SU(2) electrons at fillings 2/5, 3/5 and 4/3 of the n = 2 Landau level, with Rytova–Keldysh screening

Electrons with two degenerate flavours on the infinite plane are confined to the n = 2 Landau level, with ν particles per flux quantum. Lengths are in magnetic lengths ℓ, and energies in e²/ℓ. The sheet is polarizable, with screening length 0.4. The pair potential is v(r) = ∫₀^∞ exp(−z) dz/√(r² + 0.16z²), with transform v̂(k) = 2π/(k(1 + 0.4k)). The level's form factor is F = 1 − x + (1/8)x², with x = k². We bound ε, the least interaction energy per particle less the uniform mean field, over all flavour states, in this projected model.

Bounds are rounded outwards: lower ones and their terms down, and upper ones (the trial states' energies) up. Gaps and percentages come from the printed numbers.

The guiding centres Rⱼ have a structure factor s = ⟨|Σⱼ exp(ik·Rⱼ)|²⟩/N ≥ 0, averaged over angles and without the mean density's peak. Write x = k² and [f] = ∫s f exp(−x/2) dx. A particle has on average aₘ = 2ν − 2(−1)ᵐ + [Lₘ] ≥ 0 partners of relative angular momentum m, with Laguerre's Lₘ(x). Swapping a pair's flavours gives −(−1)ᵐ, so the SU(2) generators' structure factor, also nonnegative, has moments [Lₘ]′ = 3 − (3/2)aₘ for even m and −3 + (1/2)aₘ for odd m. Pairs of holes can't be negative in number either, so aₘ ≥ 12 − 12/ν for odd m and 4 − 4/ν for even m. With U = (1 − x + (1/8)x²)² v̂/(4π), ε = ε₀ + [U]/2, where ε₀ = −½∫U exp(−x/2) dx = −0.29932, rounded down. Since s ≥ 0, any W ≤ U has [W] ≤ [U], and any Y ≥ 0 has [Y] ≥ 0. A certificate is a W whose moment the constraints bound from below. Interval arithmetic proves each inequality for all x > 0.

ν = 2/5.
W = 0.029L₀ + 0.017L₂ + 0.004L₃ + 0.024L₄ + 0.005L₅ = 0.079 − 0.167x + 0.223x²/2 − 0.15x³/6 + 0.049x⁴/24 − 0.005x⁵/120 ≤ U

x | 0.5 | 1.2 | 2.4 | 4 | 7 | 9.6 | 15.4
U | 0.1556 | 0.0001 | 0.0921 | 0.1389 | 0.0014 | 0.6144 | 11.52
W | 0.0204 | 0.0001 | 0.0393 | 0.0750 | 0.0003 | 0.5767 | 11.39

So [W] = 0.122 − 0.158ν + 0.029a₀ + 0.017a₂ + 0.004a₃ + 0.024a₄ + 0.005a₅, and ε ≥ −0.29932 + 0.02940 = −0.26992.

ν = 3/5.
W = 0.0215L₀ + 0.0137L₂ + 0.0207L₄ + 0.0031L₅ = 0.059 − 0.1257x + 0.1689x²/2 − 0.1138x³/6 + 0.0362x⁴/24 − 0.0031x⁵/120 ≤ U

x | 0.5 | 1.2 | 2.4 | 4 | 7.4 | 9.6 | 18.6
U | 0.1556 | 0.0001 | 0.0921 | 0.1389 | 0.0174 | 0.6144 | 27.98
W | 0.0150 | 0.0001 | 0.0295 | 0.0532 | 0.0173 | 0.5593 | 27.91

So [W] = 0.1056 − 0.118ν + 0.0215a₀ + 0.0137a₂ + 0.0207a₄ + 0.0031a₅, and ε ≥ −0.29932 + 0.01740 = −0.28192.

ν = 4/3.
W = 0.0209L₀ + 0.013385L₂ + 0.02013L₄ + 0.00275L₅ = 0.057165 − 0.12104x + 0.161665x²/2 − 0.10802x³/6 + 0.03388x⁴/24 − 0.00275x⁵/120 ≤ U
Y = 0.00002L₀ + 0.00001L₂ = 0.00003 − 0.00002x + 0.00001x²/2 ≥ 0

x | 0.5 | 1.2 | 2.5 | 4 | 7.3 | 9.5 | 15 | 20.1
U | 0.1556 | 0.0001 | 0.1001 | 0.1389 | 0.0116 | 0.5620 | 10.10 | 39.37
W | 0.0147 | 0.0001 | 0.0314 | 0.0520 | 0.0113 | 0.4917 | 9.731 | 39.32
Y | 0.00002 | 0.00001 | 0.00001 | 0.00003 | 0.0002 | 0.0003 | 0.0009 | 0.0016

So [W] − [Y]′ = 0.01351 + 0.02093(a₀ − 1) + 0.0134(a₂ − 1) + 0.02013(a₄ − 1) + 0.00275(a₅ − 3), and ε ≥ −0.29932 + 0.00675 = −0.29257.

Upper bounds come from Hartree–Fock states with full flavours and one partly filled. Uniform occupation f of a flavour gives its particles fε₀.

State | ν = 2/5 | ν = 3/5 | ν = 4/3
uniform occupation | −0.1197 | −0.1795 | −0.2494
stripes | −0.2382 (period 6.2) | −0.2586 (period 6.2) | −0.2816 (period 6.2)
triangular Wigner crystal | −0.2242 | −0.2492 (of holes) | −0.2791
triangular crystal of 2-particle bubbles | −0.2395 | −0.2594 (of holes) | −0.2839
triangular crystal of 3-particle bubbles | −0.2426 | −0.2615 (of holes) | −0.2825
triangular crystal of 4-particle bubbles | −0.2322 | −0.2546 (of holes) | −0.2771

Optimized lower bounds follow, first from the pair constraints up to a given m, and last with one group of them left out.

Constraints | ν = 2/5 | ν = 3/5 | ν = 4/3 | Time
s ≥ 0 alone | −0.2994 | −0.2994 | −0.2994 | –
m ≤ 1 | −0.2994 | −0.2994 | −0.2994 | 0.1 s
m ≤ 3 | −0.2994 | −0.2994 | −0.2994 | 0.2 s
m ≤ 5 | −0.2695 | −0.2819 | −0.2926 | 0.1 s
m ≤ 7 | −0.2693 | −0.2819 | −0.2926 | 0.1 s
m ≤ 11 | −0.2691 | −0.2818 | −0.2925 | 0.1 s
m ≤ 15 | −0.2690 | −0.2818 | −0.2925 | 0.2 s
m ≤ 19 | −0.2690 | −0.2818 | −0.2925 | 0.3 s
m ≤ 19 without aₘ ≥ 0 | −0.2994 | −0.2994 | −0.2925 | –
m ≤ 19 without the flavour channel | −0.2690 | −0.2818 | −0.2925 | –
m ≤ 19 without hole pairs | – | – | −0.2994 | –

With gaps relative to the best trial energy:
At ν = 2/5, −0.2690 ≤ ε ≤ −0.2426 (11%); at maximal polarization, the pair constraints of the one partly filled flavour give ε ≥ −0.2689.
At ν = 3/5, −0.2818 ≤ ε ≤ −0.2615 (7.8%); at maximal polarization, the pair constraints of the one partly filled flavour give ε ≥ −0.2791.
At ν = 4/3, −0.2925 ≤ ε ≤ −0.2839 (3.0%); at maximal polarization, the pair constraints of the one partly filled flavour give ε ≥ −0.2897.

The first amplitudes at the relaxations' optima are uncertified, and 0 means under 0.0005.

m | 0 | 1 | 2 | 3 | 4 | 5 | 6 | 7
pseudopotential Vₘ | 0.447 | 0.347 | 0.338 | 0.301 | 0.295 | 0.250 | 0.222 | 0.202
ν = 2/5: aₘ with pair constraints | 0 | 1.74 | 0 | 0 | 0 | 0 | 0 | 3.49
in the best trial state | 0 | 1.54 | 0 | 0.87 | 0 | 1.00 | 0 | 1.50
ν = 3/5: aₘ with pair constraints | 0 | 2.52 | 0 | 1.40 | 0 | 0 | 2.70 | 2.97
in the best trial state | 0 | 2.36 | 0 | 1.91 | 0 | 2.00 | 0 | 2.33
ν = 4/3: aₘ with pair constraints | 1.00 | 4.38 | 1.00 | 3.97 | 1.00 | 3.00 | 2.90 | 3.85